Six spin-polarized electrons on Haldane's sphere at 2l = 15 with softened Coulomb repulsion in the n = 1 level

N = 6 spin-polarized electrons share the 16 orbitals of one Landau level on a sphere, a finite shell with l = 15/2. That is the value 2l = 3 N − 3 of Laughlin's ν = 1/3 state. With n_m the number of pairs of angular momentum 2l − m (m odd), and Haldane's pseudopotentials V_m as coefficients,
H = 0.3218 n₁ + 0.28 n₃ + 0.2493 n₅ + 0.2285 n₇ + 0.2148 n₉ + 0.206 n₁₁ + 0.2009 n₁₃ + 0.1988 n₁₅.
These are the rounded values for 1/√(r² + 4) (in units of e²/εℓ) in the n = 1 Landau level, with r the chord in magnetic lengths ℓ and radius √(13/2). There is no neutralizing background. Bound the ground-state energy E.

Bounds are rounded outwards (lower ones down, upper ones up), and the certificate's constant down. Gaps come from the printed numbers, and the shares of the excess are rounded to sum to 100%.

The 8 numbers n_m ≥ 0 sum to 15. Spread evenly over the pair states they give 3.9127, the mean energy of all 8,008 states. The occupations 1100000001111000 of the L_z orbitals give E ≤ 3.7797. An unrestricted determinant (0.3 s) gives E ≤ 3.7636. The best vector in 338 occupation states (10 ms) gives E ≤ 3.7273. Gaps to the best upper bound are given as shares of the 0.1854 gained below that mean.

Minimizing ⟨H⟩ over mean n_m, under conditions that every state obeys, bounds E from below. The rank-k density multipole has the square G_k = 6 + 2 Σ R_k(m) n_m ≥ 0, where the 6j symbol in R_k(m) = 16(−1)^m{15/2 15/2 15−m; 15/2 15/2 k} makes it a polynomial in x = (15 − m)(16 − m)/127.5 − 1: R₁ = x, R₂ = (255 x² + 2 x − 85)/168.
With G₁ alone, the minimum 3.6738 has n₅ = 225/19 and n₇ = 60/19, where R₁ ≈ −0.137, −0.435 and G₁ = 0. Dually, with rounded multipliers, every V_m ≥ 0.2588 + 0.0698 R₁, and Σ R_k n_m ≥ −3, so E ≥ 15·0.2588 − 3·0.0698 ≥ 3.6726.
With G₁ and G₂ alone, the minimum 3.7192 has n₁ ≈ 1.31, n₅ ≈ 11.41 and n₁₅ ≈ 2.28, where R₂ ≈ 0.137, −0.479, 1.000 and G₁ = G₂ = 0. Dually, again with rounded multipliers, every V_m ≥ 0.2670 + 0.0818 R₁ + 0.0136 R₂, so E ≥ 15·0.2670 − 3·0.0954 ≥ 3.7188.
With G₁, …, G₅ alone, the minimum 3.7198 has n₁ ≈ 1.45, n₅ ≈ 10.86, n₁₁ ≈ 1.06 and n₁₃ ≈ 1.63, where R₅ ≈ −0.443, −0.195, 0.348, −0.373 and G₁ = G₂ = G₅ = 0.
With G₁, …, G₆ alone, the minimum 3.7199 has n₁ ≈ 1.53, n₅ ≈ 10.42, n₉ ≈ 0.892, n₁₁ ≈ 1.19 and n₁₅ ≈ 0.964, where R₆ ≈ −0.309, −0.288, 0.038, −0.441, 1.000 and G₁ = G₂ = G₅ = G₆ = 0.
Each row gives the bound, and the multipole that its minimum violates most, both from unrounded n_m.
conditions | E ≥ | gap | worst multipole | time
G_k, k ≤ 1 | 3.6738 | 29% | G₂ = −6.8 | <1 ms
G_k, k ≤ 2 | 3.7192 | 4.4% | G₁₁ = −5.7 | <1 ms
G_k, k ≤ 3 | 3.7192 | 4.4% | G₁₁ = −5.7 | <1 ms
G_k, k ≤ 4 | 3.7192 | 4.4% | G₁₁ = −5.7 | <1 ms
G_k, k ≤ 5 | 3.7198 | 4.0% | G₁₀ = −2.0 | <1 ms
G_k, k ≤ 6 | 3.7199 | 4.0% | G₁₁ = −2.9 | <1 ms
G_k, k ≤ 8 | 3.7199 | 4.0% | G₁₁ = −2.9 | <1 ms
G_k, k ≤ 10 | 3.7199 | 4.0% | G₁₁ = −2.9 | 1 ms
G_k, k ≤ 12 | 3.7199 | 4.0% | all ≥ 0 | 1 ms
Onsager's choice, subtracting the potential's own multipole expansion, gives 3.7132 (gap 7.6%).

A rounded certificate for the full linear program subtracts
0.0409 G₁ + 0.0068 G₂ + 0.0002 G₅ + 0.0001 G₆
from H, leaving the constant −0.288000 and pair energies ≥ 0.267177. So E ≥ 15·0.267177 − 0.288000 ≥ 3.7196. The best trial state's excess of 0.0077 over that sits, by unrounded values, in G₂ (55%), G₅ (21%), n₃ (12%) and G₆ (8%), with the other 4% in smaller terms. The unrounded certificate, which isn't printed, proves the stronger 3.7199.

For cubic O, O†O + OO† has no three-body part, so it constrains the n_m too. Its positivity for O = a†a†a† (T1: 18 blocks up to 3×3, 40 ms) gives 3.7200 (gap 3.9%). Adding O = a†a†a (T2: 22 blocks up to 8×8, 70 ms) gives 3.7255 (gap 0.97%). In all, 3.7255 ≤ E ≤ 3.7273, with the lower bound from the run with T2, whose own certificate isn't printed.

The mean n_m at each optimum, and the structure factor from all the unrounded n_m (uncertified):
m | x | spread evenly | linear program | + T1, T2 | best trial
1 | 0.65 | 3.63 | 1.63 | 0.41 | 0.13
3 | 0.22 | 3.13 | 0 | 4.75 | 5.51
5 | −0.14 | 2.63 | 9.64 | 4.07 | 3.91
7 | −0.44 | 2.13 | 1.18 | 2.39 | 1.81
9 | −0.67 | 1.63 | 0.39 | 1.33 | 1.24
11 | −0.84 | 1.13 | 0.96 | 1.21 | 1.27
13 | −0.95 | 0.63 | 1.06 | 0.63 | 0.92
15 | −1.00 | 0.13 | 0.14 | 0.22 | 0.20
G_k/6 for k = 1, …, 12, linear program: 0, 0, 1.29, 1.92, 0, 0, 1.48, 1.77, 0.96, 0, 0, 0.31.
+ T1, T2: 0.00, 0.07, 0.85, 1.48, 1.18, 0.97, 0.82, 0.66, 0.50, 0.53, 0.41, 0.57.
Best trial: 0.00, 0.10, 0.62, 1.64, 1.34, 0.99, 0.78, 0.58, 0.45, 0.41, 0.47, 0.60.

Adding ⟨H⟩ ≤ 3.7274 (just above the upper bound) and extremizing each quantity proves that every ground state has ⟨n₁⟩ ≤ 2.14, 0.65 ≤ ⟨n₃⟩ ≤ 6.27, 4.74 ≤ ⟨G₄⟩ ≤ 11.83 and G₁ ≤ 0.0448. As L(L + 1) = 63.75 G₁, its angular momentum is L ≤ 1, out of a possible 30.